An electron in a ring with a magnetic field and Neumann walls: local-energy bounds

In effective atomic units, H = ½(−i∇ + A)² acts in the 2D continuum region 2 < r < 6, with ∂ψ/∂r = 0 at r = 2 and ∂ψ/∂r = 0 at r = 6. The vector potential A_φ = 0.05r describes a uniform field B = 0.1. States go as e^(imφ). Bound E, the lowest level with m = −1, from both sides. Levels are counted within that sector.

Bounds, including intermediate ones, are rounded outwards (lower ones down, upper ones up). Gaps and shortfalls come from the printed numbers.

Here ½(m/r + A_φ)² = 0.5/r² − 0.05 + 0.00125r². Since −0.05 + 0.00125r² ≥ −0.045, and the lowest level without it is at least 0.03297, E ≥ −0.01203.

Put r = 2 + 4x and write the radial function as f(x). On 0 < x < 1,
  Hf = [−(25 + 100x + 100x²)f″ − (50 + 100x)f′ + (64 − 128x − 64x² + 128x³ + 64x⁴)f]/(800 + 3200x + 3200x²).
The boundary conditions are f′(0) = 0 and f′(1) = 0. If f > 0 inside, E lies between the extremes of the local energy e = Hf/f (Barta).

Degree 0 allows:
  f = 1,
  f′ = 0,
  f″ = 0,
  e = (2 − 4x − 2x² + 4x³ + 2x⁴)/(25 + 100x + 100x²).
Expand both polynomials in x^j(1 − x)^(4 − j):
j | numerator | denominator | ratio
0 | 2 | 25 | 0.0800
1 | 4 | 200 | 0.0200
2 | −2 | 550 | −0.0036
3 | −4 | 600 | −0.0067
4 | 2 | 225 | 0.0089
The denominators are positive, so f has no other zero and e is a weighted mean of the ratios. Rows 3 and 0 prove −0.0067 ≤ E ≤ 0.0800.

Degree 6 does better:
  f = 9 + 10x² − 24x³ + 27x⁴ − 16x⁵ + 4x⁶,
  f′ = 20x − 72x² + 108x³ − 80x⁴ + 24x⁵,
  f″ = 20 − 144x + 324x² − 320x³ + 120x⁴,
  e = (19 − 138x + 1491x² − 2466x³ − 1366x⁴ + 6284x⁵ − 4064x⁶ + 608x⁷ − 144x⁸ − 128x⁹ + 64x¹⁰)/(1800 + 7200x + 9200x² + 3200x³ − 5800x⁴ − 800x⁵ + 9600x⁶ − 9600x⁷ + 3200x⁸).
Expand both polynomials in x^j(1 − x)^(10 − j):
j | numerator | denominator | ratio
0 | 19 | 1800 | 0.0106
1 | 52 | 25200 | 0.0021
2 | 1104 | 155000 | 0.0071
3 | 6774 | 552000 | 0.0123
4 | 15518 | 1257000 | 0.0123
5 | 17198 | 1907600 | 0.0090
6 | 11528 | 1959800 | 0.0059
7 | 7746 | 1352800 | 0.0057
8 | 5495 | 602000 | 0.0091
9 | 1990 | 156000 | 0.0128
10 | 160 | 18000 | 0.0089
Rows 1 and 9, rounded outwards, prove 0.0020 ≤ E ≤ 0.0128. Subdivision sharpens that to 0.0066 ≤ E ≤ 0.0106, with e least near x = 0.08.

The next level in the sector is Δ ≈ 0.347 higher. Polynomials fitted to flatten e about a numerical solution's energy, checked exactly, give:
degree | lower | upper | gap/Δ | seconds
2 | −0.001 | 0.080 | 0.23 | 0.004
4 | −0.003 | 0.023 | 0.075 | 0.006
6 | 0.0073 | 0.0109 | 0.010 | 0.01
8 | 0.00874 | 0.00918 | 0.0013 | 0.01
11 | 0.008947 | 0.008962 | 4.3e-5 | 0.02
14 | 0.00895410 | 0.00895455 | 1.3e-6 | 0.02
18 | 0.0089543255 | 0.0089543292 | 1.1e-8 | 0.05

At E ≈ 0.008954 the eigenfunction's series begins 1 + 1.14x² − 3.32x³ + 6.69x⁴ − 13.2x⁵, and f/9 begins 1 + 1.11x² − 2.67x³ + 3x⁴ − 1.78x⁵. The printed f of degree 6 has ⟨r⟩ ≈ 4.399, against 4.396 for the eigenfunction (both uncertified). Its bounds are 0.012 Δ apart, while its mean energy is only 2.1e-6 Δ above E (from unrounded values). The comparison bound falls short of the best upper bound by 0.060 Δ (potential's minimum).

Local-energy bounds on the lowest level at five values of m:
m | lower | upper
1 | 0.10895 | 0.10896
0 | 0.02461 | 0.02462
−1 | 0.00895 | 0.00896
−2 | 0.04837 | 0.04838
−3 | 0.12231 | 0.12232
So E lies below every level of m = 1, 0, −2 and −3.